Choosing moments to bound the energy of an acyclic C₁₄H₁₆ non-Kekulé diradical in the Pariser–Parr–Pople model

The molecule is C₁₄H₁₆, with the SMILES [CH2]C=CC(C=C)=C(C=C)C([CH2])=CC=C. Its 14 carbons, numbered in that order, have one π orbital each, and the 13 bonds are 1–2–3–4–5–6, 7–8–9, 10–11, 12–13–14, 4–7, 7–10 and 10–12. The Hamiltonian is H = −t Σ hᵢⱼ + U Σ nᵢ↑nᵢ↓ + Σ Vᵢⱼ(nᵢ − 1)(nⱼ − 1), where hᵢⱼ = Σσ (c†ᵢσ cⱼσ + h.c.) hops along a bond. Here t = 2.4 eV and U = 11.26 eV. The geometry is idealized as flat, with bonds of 1.4 Å and 120° angles; 1–2–3–4, 2–3–4–7, 7–4–5–6, 3–4–7–10, 4–7–8–9, 4–7–10–12, 7–10–12–13 and 10–12–13–14 are trans. The last sum has each pair of atoms once. At r Å apart, Vᵢⱼ is Ohno's form U/√(1 + (Ur/14.4)²) rounded to 0.01 eV, which at the shortest distances gives 7.59 eV at 1.40 Å, 5.25 eV at 2.425 Å and 4.68 eV at 2.80 Å.

E₀ is the lowest energy of this finite lattice model with 14 π electrons. Which of 11 families of constraints raise a lower bound on it most cheaply?

Bounds are rounded outwards (lower ones down, upper ones up), and in the table of candidates, shares between 1.5% and 2% are rounded down. Unless stated otherwise, gaps and percentages come from the printed numbers.

The Hückel levels are ±5.418, ±4.237, ±3.394, ±2.931, ±2.400, ±1.305 and 0 (twice) eV, so 14 free electrons leave an open shell, with two in the two orbitals at 0 eV, at a total of −39.37 eV. With the interaction, the best determinant found, with Sᶻ = 1, gives E₀ ≤ −26.100 eV, and a matrix-product state of bond dimension 200 gives E₀ ≤ −27.802 eV. Their difference, 1.702 eV, serves as the correlation energy.

A ground state makes the matrix ⟨A†B⟩ positive semidefinite for A, B in any list of operators, and has ⟨A†(Σnᵢ − 14)⟩ = 0, so the least ⟨H⟩ under these conditions is a lower bound. The first list has 1, cᵢσ, nᵢ, nᵢ↑nᵢ↓, cᵢ↑cᵢ↓, the spins Sᵢ and their adjoints. Averaging over spin rotations and particle–hole conjugation leaves 426 unknown moments, and the bound is −39.370 eV, which up to rounding is no better than dropping the interaction. No state has the optimal moments found. They make atom 5 empty, single and double with probabilities p₀ = 0.000, p₁ = 1.000 and p₂ = 0.000, for which Cauchy–Schwarz limits √(⟨h₄₅⟩² + ⟨h₅₆⟩²) to √(8p₁)(√p₀ + √p₂) = 0.00, yet they have √(0.852² + 1.798²) = 1.99.

At atom 4 the equations of motion are
  [c₄↑, H] = −2.4c₃↑ − 2.4c₅↑ − 2.4c₇↑ + 11.26n₄↓c₄↑ + φc₄↑,
  [n₄↓c₄↑, H] = 11.26n₄↓c₄↑ + φn₄↓c₄↑ − 2.4(n₄↓c₃↑ − S⁻₄c₃↓ + c†₃↓c₄↑c₄↓) − 2.4(n₄↓c₅↑ − S⁻₄c₅↓ + c†₅↓c₄↑c₄↓) − 2.4(n₄↓c₇↑ − S⁻₄c₇↓ + c†₇↓c₄↑c₄↓),
where φ = 7.59(n₃ − 1) + 7.59(n₅ − 1) + 7.59(n₇ − 1) + 5.25(n₂ − 1) + … is the potential of the other atoms.
They suggest some of these 11 candidates, each taken together with adjoints, spin-rotated images and i ↔ j:
- Hubbard operators: nᵢ↓cᵢ↑ on the 14 atoms
- spin-flip hops: c†ᵢ↑cⱼ↓ on the 13 bonds
- triplet pairs: cᵢ↑cⱼ↑ on the 13 bonds
- spin-dressed electrons: Sᶻᵢcⱼ↑ + S⁻ᵢcⱼ↓ on the 13 bonds
- charge-dressed electrons: nᵢcⱼ↑ on the 13 bonds
- pair-dressed holes: c†ⱼ↓cᵢ↑cᵢ↓ on the 13 bonds
- exchange operators: Sᵢ·Sⱼ on the 13 bonds
- assisted hops: Σσ (nᵢ,−σ − ½)c†ᵢσ cⱼσ on the 13 bonds
- distant hops: c†ᵢσ cₖσ′ on the 15 pairs i, k two bonds apart
- distant pairs: cᵢσ cₖσ′ on the 15 pairs i, k two bonds apart
- three-site density matrices: ρ ⪰ 0 on the 15 connected triples

Each round tries every candidate left. The table gives the share of the remaining gap that it closes, and in brackets the moments that it adds. Of those that close at least 2% and a third of the round's largest share, the best per added moment is kept. A row ends when its family is kept, and too large means over 3500 moments. Nothing tried in round 6 reaches 2%, so we stop there. Figures for sets whose bounds aren't printed use unrounded values.

candidate | round 1 | round 2 | round 3 | round 4 | round 5 | round 6
Hubbard operators | 54% (134)
spin-flip hops | 6% (156) | 0% (156) | 0% (156) | 1% (141) | 0.1% (126) | 0% (126)
triplet pairs | 0% (78) | 0% (78) | 0% (78) | 0% (63) | 0% (63) | 0% (63)
spin-dressed electrons | 0% (310) | 15% (453) | 26% (705)
charge-dressed electrons | 45% (310) | 40% (453)
pair-dressed holes | 36% (282) | 3% (438) | 18% (705) | 11% (957) | 10% (882)
exchange operators | 0% (234) | 0% (234) | 0% (234) | 0% (234) | 0% (189) | 0% (189)
assisted hops | 32% (919) | 1% (906) | 0.1% (846) | 0.1% (831) | 0.2% (756) | too large
distant hops | 0% (764) | <0.1% (734) | <0.1% (683) | 1.9% (632) | <0.1% (632) | too large
distant pairs | 0% (420) | 0% (390) | 0% (390) | 1% (390) | 0% (375) | 0% (339)
three-site density matrices | 60% (553) | 36% (510) | 13% (435) | 13% (360)

round | added | moments | largest block | seconds for the kept set | E₀ ≥ | gap/correlation energy
1 | Hubbard operators | 560 | 28 | 0.2 | −33.073 | 310%
2 | charge-dressed electrons | 1013 | 54 | 1.1 | −30.984 | 187%
3 | spin-dressed electrons | 1718 | 80 | 4.3 | −30.156 | 138%
4 | three-site density matrices | 2078 | 80 | 9.7 | −29.847 | 120%
5 | pair-dressed holes | 2960 | 106 | 21 | −29.647 | 108%

The spin-dressed electrons work together with the Hubbard operators: they raise the bound by under 0.001 eV in round 1, but by 0.771 eV in round 2. Once the Hubbard operators are in, the gain from pair-dressed holes falls from 4.192 eV to 0.148 eV. Leaving one family out of the final set multiplies its gap by 1.33 (Hubbard operators), 1.37 (charge-dressed electrons), 1.27 (spin-dressed electrons), 1.14 (three-site density matrices) and 1.11 (pair-dressed holes).

Here are some uncertified moments of the optima found, beside the trial state's. Spin correlations are left out where the energy needn't fix them yet.

moment | round 1 | round 2 | round 5 | trial state
⟨n₁↑n₁↓⟩ | 0.110 | 0.123 | 0.141 | 0.144
⟨n₂↑n₂↓⟩ | 0.197 | 0.192 | 0.195 | 0.186
⟨n₃↑n₃↓⟩ | 0.171 | 0.161 | 0.175 | 0.169
⟨n₄↑n₄↓⟩ | 0.217 | 0.198 | 0.204 | 0.198
⟨n₅↑n₅↓⟩ | 0.196 | 0.186 | 0.194 | 0.182
⟨h₁₂⟩ | 1.494 | 1.520 | 1.516 | 1.586
⟨h₂₃⟩ | 1.174 | 1.102 | 1.064 | 0.951
⟨h₃₄⟩ | 1.165 | 1.191 | 1.213 | 1.242
⟨h₄₅⟩ | 0.939 | 0.843 | 0.795 | 0.738
⟨h₄₇⟩ | 1.034 | 1.044 | 1.062 | 0.985
⟨S₁·S₂⟩ | – | – | −0.346 | −0.386
⟨S₂·S₃⟩ | – | – | −0.179 | −0.152
⟨S₃·S₄⟩ | – | – | −0.225 | −0.246
⟨S₄·S₅⟩ | – | – | −0.087 | −0.085

The mean occupations per one-electron orbital, each rounded on its own, are:

level | round 1 | round 2 | round 5 | trial state
−5.418 | 1.997 | 1.990 | 1.985 | 1.973
−4.237 | 1.992 | 1.984 | 1.973 | 1.957
−3.394 | 1.985 | 1.973 | 1.958 | 1.938
−2.931 | 1.979 | 1.964 | 1.950 | 1.931
−2.400 | 1.962 | 1.941 | 1.929 | 1.902
−1.305 | 1.839 | 1.827 | 1.877 | 1.831
0.000 | 1.000 | 1.000 | 1.000 | 1.000
1.305 | 0.161 | 0.172 | 0.123 | 0.169
2.400 | 0.038 | 0.059 | 0.071 | 0.098
2.931 | 0.021 | 0.036 | 0.050 | 0.069
3.394 | 0.015 | 0.027 | 0.042 | 0.063
4.237 | 0.007 | 0.016 | 0.027 | 0.043
5.418 | 0.003 | 0.010 | 0.015 | 0.027

With the multipliers checked in interval arithmetic, the families kept give −29.647 ≤ E₀ ≤ −27.802 eV. For the plain Hubbard model on the same graph, in units of t, here is the bracket with the first list and Hubbard operators, and the share of it that one more family closes.

model | Hubbard, U = 1t | Hubbard, U = 2t | Hubbard, U = 4t
E₀ ≤ | −13.346 | −10.867 | −7.451
E₀ ≥ | −13.733 | −11.647 | −8.722
spin-flip hops | 0% | 0% | 0%
triplet pairs | 0% | 0% | 0%
spin-dressed electrons | 61% | 59% | 56%
charge-dressed electrons | 16% | 18% | 19%
pair-dressed holes | 12% | 10% | 8%
exchange operators | 0% | 0% | 0%
assisted hops | 0% | 0% | 0%
distant hops | 0% | 0% | 0%
distant pairs | 0% | 0% | 0%
three-site density matrices | 25% | 31% | 40%